Extinction rate of a population with infection, one-way infection, erosion and death by crowding

Each site of an infinite chain is empty (0) or holds a particle (1). Strings of adjacent sites change as follows:
1 → 0 at rate 1
10 → 11 and 01 → 11 at rate 0.5 each
10 → 11 at rate 0.5
10 → 00 and 01 → 00 at rate 0.5 each
111 → 101 at rate 1
Bound the gap α above the empty state: the supremum of the rates at which the mean particle number decays exponentially from every finite start.

Bounds are rounded outwards (lower ones down, upper ones up). Percentages come from the printed bounds.

Let [w] count the occurrences of a pattern w, with * for any site, and let a prime denote the expected rate of change. Empty sites can be eliminated, as in [10] = [1] − [11]. Then
[1]′ = −0.5[1] − 0.5[11] − [111]
[11]′ = 1.5[1] − 4.5[11] + 1.5[1*1] − 2.5[111]
[1*1]′ = 1.5[11] − 4[1*1] − 0.5[111] + 1.5[1**1] − 0.5[11*1] − 2[1111]
[111]′ = 1.5[11] + 1.5[1*1] − 8[111] + [1*11] + 0.5[11*1] − 2.5[1111]

Lower bounds. These equations need not close. It is enough to find a combination F, at least a multiple of the particle number, with F′ ≤ −γF in every finite configuration; then α ≥ γ.
- F = [1] has F′ = −0.5[1] − 0.5[11] − [111]. On the configurations 1, 11, 101, 111, 1001, 1011, 1101, 1111, −F′/F is 0.50, 0.75, 0.50, 1.17, 0.50, 0.67, 0.67, 1.38. In general −F′ − 0.5F = 0.5[11] + [111] ≥ 0, so α ≥ 0.5.
- F = 15[1] − 2[11] = 13[1] + 2[01] has F′ = −10.5[1] + 1.5[11] − 3[1*1] − 10[111]. On the configurations 1, 11, 101, 111, 1001, 1011, 1101, 1111, −F′/F is 0.70, 0.70, 0.80, 1.01, 0.70, 0.77, 0.77, 1.18. In general −F′ − 0.69F = 0.09[1] + 0.06[010] + 3[101] + 12.94[111] ≥ 0, so α ≥ 0.69.
- F = 30[1] − 6[11] − 3[1*1] − [111] = 20[1] + 7[01] + 3[001] + 4[011] has F′ = −24[1] + 6[11] + 1.5[1*1] − 5.5[111] − 4.5[1**1] − [1*11] + [11*1] + 8.5[1111]. On the configurations 1, 11, 101, 111, 1001, 1011, 1101, 1111, −F′/F is 0.80, 0.78, 0.82, 0.86, 0.88, 0.86, 0.84, 0.87. In general −F′ − 0.77F = 0.21[1] + 1.5[101] + 2.39[111] + 0.69[0010] + 4[0111] + 4.5[1001] + 4.81[1011] + 3.5[1101] ≥ 0, so α ≥ 0.77.

Upper bounds. Ending the process once its particles span more than 3 sites only speeds the decay. The shapes 1, 11, 101, 111 then have the generator G = [[−3.5,1.5,0,0], [3,−4.5,0,1.5], [4,0,−7,1.5], [0,3,2,−6.5]]. The vector f = (27, 40, 27, 33) has −Gf = (34.5, 49.5, 31.5, 40.5) ≤ 1.28f, so α ≤ 1.28. Widths 2, 4, 6, 9, 12 with f optimized give 1.83, 1.03, 0.871, 0.8276, 0.82212 (the last in 4 s).

An F with F′ ≥ −γF likewise gives α ≤ γ. Linear programs over the patterns up to each length, verified in integers, give:
length | α ≥ | α ≤ | seconds
1 | 0.500 | 2.00 | 0.2
2 | 0.697 | 1.29 | 0.2
3 | 0.795 | 0.979 | 0.2
4 | 0.8187 | 0.884 | 0.2
5 | 0.8208 | 0.850 | 0.3
6 | 0.82124 | 0.835 | 0.6
8 | 0.82133 | 0.8245 | 11

So 0.82133 ≤ α ≤ 0.82212, a width of 0.096% of the upper bound. Counts of single sites reach 61% of the upper bound.